Moment hierarchy for the spin-1 Heisenberg model on a three-coordinated hexagonal net, J = (0.4, 1)

Spins 1 sit on an infinite three-coordinated hexagonal net. Its 3D cell has six sites (A1 to A6), and A3(0,−1,0) is A3 shifted by (0,−1,0) cells. Each cell's nine bonds form two symmetry classes:
class 1, J₁ = 0.4: A1–A3, A1–A3(0,−1,0), A2–A4, A2–A4(−1,−1,0), A5–A6, A5–A6(−1,0,0) (making chains)
class 2, J₂ = 1: A1–A2, A3–A5, A4–A6(0,0,1) (making dimers)
H = Σ J Sᵢ·Sⱼ counts each bond once, with ħ = 1. Bound the ground-state energy per site, e.

Bounds and proved ranges are rounded outwards (lower ends down, upper ends up), and a tiny safety margin can shift even round values. Gaps and percentages come from the printed numbers.

Let c₁, c₂ be the means of ⟨S·S⟩ over each class. Then e = 0.4 c₁ + 0.5 c₂. Squares give a first bound. Their four-spin terms cancel by S×S = iS, and an unbonded pair is given its extreme S·S.
Let S be A1's spin, and L₁ the sum over A3, A3(0,−1,0) and L₂ the spin of A2. For U = −2.5 S − 0.4 L₁ − L₂ + iS×(0.4 L₁ + L₂) and V = 2.5 + S·(0.4 L₁ + L₂),
  0 ≤ U†·U + V² = 18.75 + 5.52 S·L₁ + 12S·L₂ + 0.48 L₁² + 2.4 L₁·L₂ + 3L₂².
On average S·L₁ = 2c₁, S·L₂ = c₂, L₁² ≤ 6, L₁·L₂ ≤ 2 and L₂² = 2, so 11.04 c₁ + 12c₂ ≥ −32.43.
Multiplying by 0.03623 gives e ≥ −1.17494 + R, with the remainder R = 0.00003 c₁ + 0.06524 c₂ (rounded away from zero). Since c₁ ≥ −2 and c₂ ≥ −2, R ≥ −0.13054. So e ≥ −1.3055.

Any state bounds e from above. These repeat a unit along the given cell vectors, perhaps with commuting or disjoint gates on top, so that interval arithmetic can evaluate them on the infinite lattice.
optimized unit | repeated by | e ≤
six unentangled spins | (1,0,0) (0,1,0) (0,0,1) | −0.9 + 10⁻⁶
six spins with 9 commuting gates exp(−iθSᶻSᶻ), one a bond, in local axes | (1,0,0) (0,1,0) (0,0,1) | −1.1117
one 10-site and one 8-site cluster | (1,2,0) (1,1,−1) (1,−1,0) | −1.1189
one 10-site and one 8-site cluster joined by six 3-site gates | (1,2,0) (1,1,−1) (1,−1,0) | −1.1459

The matrix ⟨P†Q⟩ over any list of operators is positive semidefinite in every state. A ground state averaged over symmetries keeps its energy, so entries can be equated under translations and 12 point operations, and many vanish or coincide by spin symmetries and time reversal. Optimizing over the remaining entries, or moments, is a semidefinite program, whose dual certificate is verified in interval arithmetic. The list is centred on A1, with 1 included, and reach is the sum of an operator's sites' distances from the centre, in bonds. For example, with A1, A3, A2 as sites 0 to 2, the matrix's real part, summed over components, includes
P \ Q | S₀ | S₁ | S₂ | iS₀×S₁ | iS₀×S₂
S₀ | 2 | c₁ | c₂ | −c₁ | −c₂
S₁ | c₁ | 2 | ⟨S₁·S₂⟩ | c₁ | 0
S₂ | c₂ | ⟨S₁·S₂⟩ | 2 | 0 | c₂
iS₀×S₁ | −c₁ | c₁ | 0 | 4 − c₁ − ⟨(S₀·S₁)²⟩ | 2⟨S₁·S₂⟩ − Re⟨(S₀·S₁)(S₀·S₂)⟩
iS₀×S₂ | −c₂ | 0 | c₂ | 2⟨S₁·S₂⟩ − Re⟨(S₀·S₁)(S₀·S₂)⟩ | 4 − c₂ − ⟨(S₀·S₂)²⟩

rung | operators added (how many) | moments | e ≥ | relative gap to −1.1459 | uncertified c₁, c₂ | seconds
1 | Sᵢ to reach 1 (4) | 4 | −1.8001 | 57% | −2.00, −2.00 | <0.1
2 | Sᵢ to reach 5 (89) | 220 | −1.8001 | 57% | −2.00, −2.00 | 0.1
3 | Sᵢ·Sⱼ on bonds to reach 7 (45) | 377 | −1.8001 | 57% | −2.00, −2.00 | 0.1
4 | Sᵢ×Sⱼ on bonds to reach 5 (21) | 485 | −1.2051 | 5.2% | −0.96, −1.64 | 0.3
5 | rank-2 SᵢSⱼ on bonds to reach 5 (21) | 485 | −1.2051 | 5.2% | −0.96, −1.64 | 0.2
6 | products of spins two steps apart to reach 2 (27) | 711 | −1.1887 | 3.7% | −0.94, −1.62 | 0.5
7 | three-spin products to reach 3 (36) | 1324 | −1.1846 | 3.4% | −0.93, −1.63 | 1
8 | Sᵢ to reach 7 (244); Sᵢ×Sⱼ on bonds to reach 9 (93); rank-2 SᵢSⱼ on bonds to reach 7 (45); products of spins two steps apart to reach 4 (72); three-spin products to reach 5 (48) | 4367 | −1.1791 | 2.9% | −0.92, −1.62 | 41
Rank 2 is the symmetric traceless part of the tensor product, and pairs two steps apart get all three products. Three-spin products live on connected triples, as Sᵢ(Sⱼ·Sₖ) and Sᵢ·(Sⱼ×Sₖ). The levels of a two-arm star require 2c₁ ≥ −3, but rungs 1, 2 and 3 have −4.00, −4.00 and −4.00. Rung 4 has −1.92.

Starting from rung 7's −1.1846, each group of operators is either dropped or extended by one shell, and the extensions' gains were used to choose rung 8:
operators | e ≥ if dropped | next reach (how many) | moments | e ≥ if extended
Sᵢ | −1.2142 | 6 (153) | 1856 | −1.1831
Sᵢ·Sⱼ on bonds | −1.1913 | 9 (93) | 1608 | −1.1846
Sᵢ×Sⱼ on bonds | −1.2139 | 7 (45) | 1642 | −1.1827
rank-2 SᵢSⱼ on bonds | −1.1846 | 7 (45) | 1642 | −1.1846
products of spins two steps apart | −1.1915 | 4 (72) | 1744 | −1.1833
three-spin products | −1.1887 | 5 (48) | 1533 | −1.1842
Dropping Sᵢ costs most, 0.0296 or 76% of that rung's gap. Of the extensions that were run, that of Sᵢ×Sⱼ on bonds gains most, 0.0019 or 4.9% of that rung's gap.

Rung 8 raises the −1.3055 worked out above to −1.1791, with a separate certificate that isn't printed. So −1.1791 ≤ e ≤ −1.1459, which is 0.2459 to 0.2791 below the unentangled state's −0.9. Quantum Monte Carlo on 864 sites at temperature 1/20 gives an uncertified −1.1590 ± 0.0002, 61% of the way from the lower bound to the upper. Minimizing and maximizing a mean under rung 7 and e ≤ −1.1459 bounds it too.
symmetry-averaged mean | rung 8, uncertified | best trial state | proved range
c₁ | −0.917 | −0.879 | −1.186 to −0.550
c₂ | −1.624 | −1.589 | −1.852 to −1.343
S·S on A1–A4 (2 steps) | 0.710 | not run | 0.421 to 0.913
S·S on A1–A1(0,1,0) (2 steps) | 0.609 | not run | 0.069 to 0.897
S·S on A1–A6 (3 steps) | −0.603 | not run | −1.022 to 0.055
S·S on A1–A2(0,1,0) (3 steps) | −0.592 | not run | −0.970 to −0.003
S·S on A1–A1(1,1,0) (4 steps) | 0.574 | not run | not run

At other values of J₁, rung 7 and a state with commuting gates, its repeating unit and angles chosen afresh for each row, give these bounds, beside the rung's uncertified means:
J₁ | e ≥ | e ≤ | relative gap | c₁ | c₂ | S·S on A1–A4
−0.2 | −1.0300 | −0.9286 | 11% | 0.34 | −1.93 | −0.35
0 | −1.0001 | −0.8090 | 24% | −0.0002 | −2.00 | 0.0002
0.2 | −1.0368 | −0.9381 | 11% | −0.46 | −1.89 | 0.39
0.6 | −1.3899 | −1.3157 | 5.6% | −1.10 | −1.46 | 0.81
0.8 | −1.6200 | −1.5374 | 5.4% | −1.19 | −1.34 | 0.83
1.2 | −2.1158 | −2.0083 | 5.4% | −1.28 | −1.16 | 0.81